Spin conditions in density-matrix bounds: HSiP with Si–P at 3.9 Å, (8e, 8o)

The model geometry is linear, with these bond lengths in Å: Si–P 1.95; Si–H 1.49. From there Si–P is set to 3.9 Å, the pieces moving rigidly. H is the Coulomb Hamiltonian of 8 electrons in the 8 natural orbitals of a CASSCF/def2-SVP solution, averaged equally over ³B₂ and ¹A₁, with 11 inner orbitals (7 a₁, 2 b₁, 2 b₂) kept full. This finite model is defined by its integrals in double precision, and its lower bounds say nothing about the continuum.

Orbitals (C2v labels; main atomic weights):
1 (a₁): σ(Si–H); H 1s 45%, Si 3s 42%
2 (a₁): mixed σ; Si 3s 44%, Si 3p 38%
3 (b₁): π(Si–P); P 3p 51%, Si 3p 49%
4 (b₂): P 3pπ
5 (a₁): P 3pσ
6 (b₁): π*(Si–P); Si 3p 51%, P 3p 49%
7 (b₂): Si 3pπ
8 (a₁): σ*(Si–H); Si 3p 46%, H 1s 42%

The determinant Φ with occupations |22211000⟩ and unpaired spins up lies at −629.7689 hartree. E is H's lowest triplet eigenvalue, in millihartree (mEh) from there, and −E will be called the correlation energy. How much does each way of imposing the spin tighten the lower bound, and can the bounds order the triplet and the singlet of this H?

Energy bounds are rounded outwards (lower ones down, upper ones up). The gaps and percentages that follow come from the printed numbers.

⟨H⟩ is linear in the one- and two-electron density matrices (the moments), so its minimum under conditions that every state obeys is a lower bound, here certified in interval arithmetic. The minimizing moments are called the optimum. With annihilators a, occupations n = a†a and their total N, ⟨B†B⟩ ≥ 0 for any linear combination B of monomials aa (D), a†a† (Q) or a†a (G). For aaa (T1) or a†aa (T2), the three-electron terms cancel in ⟨B†B + BB†⟩ ≥ 0. T2′ is ⟨B†B + CC†⟩ ≥ 0, where C is of type a†aa and B adds single annihilators to it.

Full CI (592 ³B₂ functions) gives a state Ψ with the leading weights |22211000⟩ 0.338, |22111100⟩ 0.295, |22011200⟩ 0.277, |21112100⟩ 0.015, |21212000⟩ 0.015, |21012200⟩ 0.012 and occupations 1.978, 1.901, 1.067, 0.995, 1.039, 0.933, 0.063, 0.024. With such a weight, Φ may lie well above the Hartree–Fock determinant, which would make relative gaps look smaller. Another triplet lies only about 6.8 mEh higher, so an optimum may resemble a mixture of states more than Ψ. Ψ proves E ≤ −183.802 and is numerically exact, so a lower bound's gap to that is its own slack. The lowest singlet (¹A₁, led by |21211010⟩ 0.254, |21111110⟩ 0.252) is at most −146.298, the lowest quintet (⁵B₂, led by |22111100⟩ 0.918, |21112100⟩ 0.036) is at most −184.2 and the lowest septet (⁷A₁, led by |21111110⟩ 0.983, |11111111⟩ 0.0056) is at most −141.6.

With only ⟨X(N − 8)⟩ = 0, for X = 1 or a†a, every spin is admitted, so the quintet caps the bound at −184.2. ⟨X(S_z − 1)⟩ = 0 admits every S ≥ 1, so the quintet caps that bound at −184.2. ⟨S²⟩ = 2 on spin-averaged moments admits mixtures, such as 2/3 singlet and 1/3 quintet (2/3×0 + 1/3×6 = 2). Those trial states give 2/3×(−146.298) + 1/3×(−184.2) ≈ −158.9, which is above E, so this mixture does no harm. One can also fix ⟨S²⟩ together with any S_z of the triplet. In the top component, S_z = 1, which is Ψ's and has 5 ↑ and 3 ↓ electrons, ⟨S₋S₊⟩ = 2 − 1×2 = 0, so ⟨XS₊⟩ = 0 as well.

Lower bounds on E, with gaps over the correlation energy (– was not run):
imposed | moments | DQG | DQG+T1 | DQG+T1+T2′ | seconds | ⟨S²⟩ at DQG
no spin | 352 | −195.51 (6.4%) | −188.20 (2.4%) | −184.458 (0.36%) | 0.09/0.2/1.4 | 2.28
S², averaged | 352 | −195.50 (6.4%) | −188.15 (2.4%) | −184.191 (0.21%) | 0.08/0.2/1.4 | 2.00
S_z = 1 alone | 876 | −194.71 (5.9%) | −187.78 (2.2%) | – | 0.5/0.9 | 3.57
S², S_z = 0 | 876 | −195.41 (6.3%) | −187.98 (2.3%) | – | 0.4/0.8 | 2.00
S², S_z = 1, S₊ | 876 | −193.54 (5.3%) | −186.72 (1.6%) | −183.990 (0.10%) | 0.4/0.8/7.1 | 2.00

The top component closes 17% of the averaged DQG gap. In a true triplet, the projection theorem gives that component's n↑, n↓ = n/2 ± 1/2 ⟨s·S⟩ for an orbital with occupation n and spin s. At the DQG optima (uncertified):
orbital | n↑, n↓ in Ψ | top component | averaged n | averaged ⟨s·S⟩ | implied n↑, n↓
1 | 0.989, 0.989 | 0.983, 0.983 | 1.965 | −0.012 | 0.977, 0.989
2 | 0.969, 0.932 | 0.943, 0.911 | 1.866 | −0.074 | 0.896, 0.970
3 | 0.618, 0.448 | 0.627, 0.411 | 1.061 | 0.280 | 0.671, 0.391
4 | 0.910, 0.084 | 0.896, 0.107 | 1.006 | 0.667 | 0.837, 0.170
5 | 0.923, 0.117 | 0.900, 0.122 | 1.011 | 1.023 | 1.017, −0.006
6 | 0.545, 0.388 | 0.543, 0.333 | 0.834 | 0.200 | 0.517, 0.317
7 | 0.034, 0.029 | 0.093, 0.119 | 0.225 | −0.076 | 0.075, 0.151
8 | 0.012, 0.012 | 0.016, 0.015 | 0.031 | −0.010 | 0.011, 0.021
No triplet has n₅↑ = 1.017 or n₅↓ = −0.006.

With S_z = 1 alone, the DQG optimum breaks ⟨XS₊⟩ = 0 for X = a†₅↓a₅↑.
term of XS₊ | Ψ | that optimum
a†₁↑a†₅↓a₅↑a₁↓ | −0.001 | −0.001
a†₂↑a†₅↓a₅↑a₂↓ | 0.000 | −0.016
a†₃↑a†₅↓a₅↑a₃↓ | −0.074 | 0.072
a†₄↑a†₅↓a₅↑a₄↓ | 0.077 | 0.156
n₅↓ − n₅↑n₅↓ | 0.074 | 0.159
a†₅↓a†₆↑a₆↓a₅↑ | −0.077 | 0.067
a†₅↓a†₇↑a₇↓a₅↑ | 0.000 | −0.007
a†₅↓a†₈↑a₈↓a₅↑ | 0.000 | −0.001
sum | −0.001 (0 before rounding) | 0.429

Even in the top component, the DQG optimum violates T1, for example on orbitals 2 [mixed σ] and 5 [P 3pσ]. Take B₁ = a₅↓a₂↓a₂↑ and B₂ = a₅↓a₅↑a₂↓ (braces are anticommutators).
rounded mean of | Ψ | DQG
{B₁†, B₁} = n₂↑n₂↓n₅↓ + (1−n₂↑)(1−n₂↓)(1−n₅↓) = 1 − n₂↑ − n₂↓ − n₅↓ + n₂↑n₂↓ + n₂↑n₅↓ + n₂↓n₅↓ | 0.092 | 0.080
{B₂†, B₂} = n₂↓n₅↑n₅↓ + (1−n₂↓)(1−n₅↑)(1−n₅↓) | 0.007 | 0.006
{B₁†, B₂} = −[n₂↓n₅↓ − (1−n₂↓)(1−n₅↓)]a†₂↑a₅↑ = (1 − n₂↓ − n₅↓)a†₂↑a₅↑ | −0.026 | −0.034
For B = B₁ + 2B₂, the last column gives ⟨B†B + BB†⟩ = 0.080 + 4×0.006 − 4×0.034 = −0.032, against 0.016 in Ψ. Alone, this 2×2 block gives E ≥ −193.51, closing 0.3% of the gap.

There too, the DQG optimum violates T2, for example on orbitals 2 [mixed σ] and 5 [P 3pσ]. Take B₁ = a†₅↑a₅↓a₂↓ and B₂ = a†₂↑a₅↓a₂↓.
rounded mean of | Ψ | DQG
{B₁†, B₁} = n₂↓(1−n₅↑)n₅↓ + (1−n₂↓)n₅↑(1−n₅↓) = n₅↑ − n₂↓n₅↑ + n₂↓n₅↓ − n₅↑n₅↓ | 0.096 | 0.081
{B₂†, B₂} = (1−n₂↑)n₂↓n₅↓ + n₂↑(1−n₂↓)(1−n₅↓) | 0.012 | 0.007
{B₁†, B₂} = −[n₂↓n₅↓ − (1−n₂↓)(1−n₅↓)]a†₂↑a₅↑ = (1 − n₂↓ − n₅↓)a†₂↑a₅↑ | −0.026 | −0.034
In the last column the cross term's size exceeds the Cauchy–Schwarz limit √(0.081×0.007) = 0.024. For B = B₁ + 2B₂, ⟨B†B + BB†⟩ = 0.081 + 4×0.007 − 4×0.034 = −0.027, against 0.040 in Ψ. Alone, this 2×2 block gains next to nothing.

With averaged moments, the DQG optimum violates T1, for example on orbitals 3 [π(Si–P)], 5 [P 3pσ] and 6 [π*(Si–P)]. Take B₁ = a₆↓a₆↑a₅↑, B₂ = a₆↑a₅↓a₃↑ and B₃ = a₆↑a₅↑a₃↓.
rounded mean of | averaged Ψ | DQG
{B₁†, B₁} = n₅↑n₆↑n₆↓ + (1−n₅↑)(1−n₆↑)(1−n₆↓) = 1 − n₅↑ − n₆↑ − n₆↓ + n₅↑n₆↑ + n₅↑n₆↓ + n₆↑n₆↓ | 0.336 | 0.348
{B₂†, B₂} = n₃↑n₅↓n₆↑ + (1−n₃↑)(1−n₅↓)(1−n₆↑) | 0.158 | 0.089
{B₃†, B₃} = n₃↓n₅↑n₆↑ + (1−n₃↓)(1−n₅↑)(1−n₆↑) | 0.052 | 0.071
{B₁†, B₂} = −[n₆↑ + (1−n₆↑)]a†₅↑a†₆↓a₅↓a₃↑ = −a†₅↑a†₆↓a₅↓a₃↑ | 0.207 | 0.118
{B₁†, B₃} = [n₅↑n₆↑ − (1−n₅↑)(1−n₆↑)]a†₆↓a₃↓ = −(1 − n₅↑ − n₆↑)a†₆↓a₃↓ | −0.100 | −0.086
{B₂†, B₃} = [n₆↑ + (1−n₆↑)]a†₃↑a†₅↓a₅↑a₃↓ = a†₃↑a†₅↓a₅↑a₃↓ | −0.047 | 0.049
For B = B₁ − 2B₂ + 2B₃, the last column gives ⟨B†B + BB†⟩ = 0.348 + 4×0.089 + 4×0.071 − 4×0.118 − 4×0.086 − 8×0.049 = −0.220, against 0.324 in the averaged Ψ.

The singlet is bounded with averaged moments and ⟨S²⟩ = 0. With the top component's bounds and the two trial energies, that encloses its height above the triplet.
conditions | singlet ≥ | at least | at most
DQG | −158.44 | −158.44 − (−183.802) = 25.362 | −146.298 − (−193.54) = 47.242
DQG+T1 | −148.83 | −148.83 − (−183.802) = 34.972 | −146.298 − (−186.72) = 40.422
DQG+T1+T2′ | −146.778 | −146.778 − (−183.802) = 37.024 | −146.298 − (−183.990) = 37.692
DQG proves that the triplet is the lower of the two in these orbitals, and the last rung pins the splitting to a width of 0.668, or 1.8% of the trial energies' difference.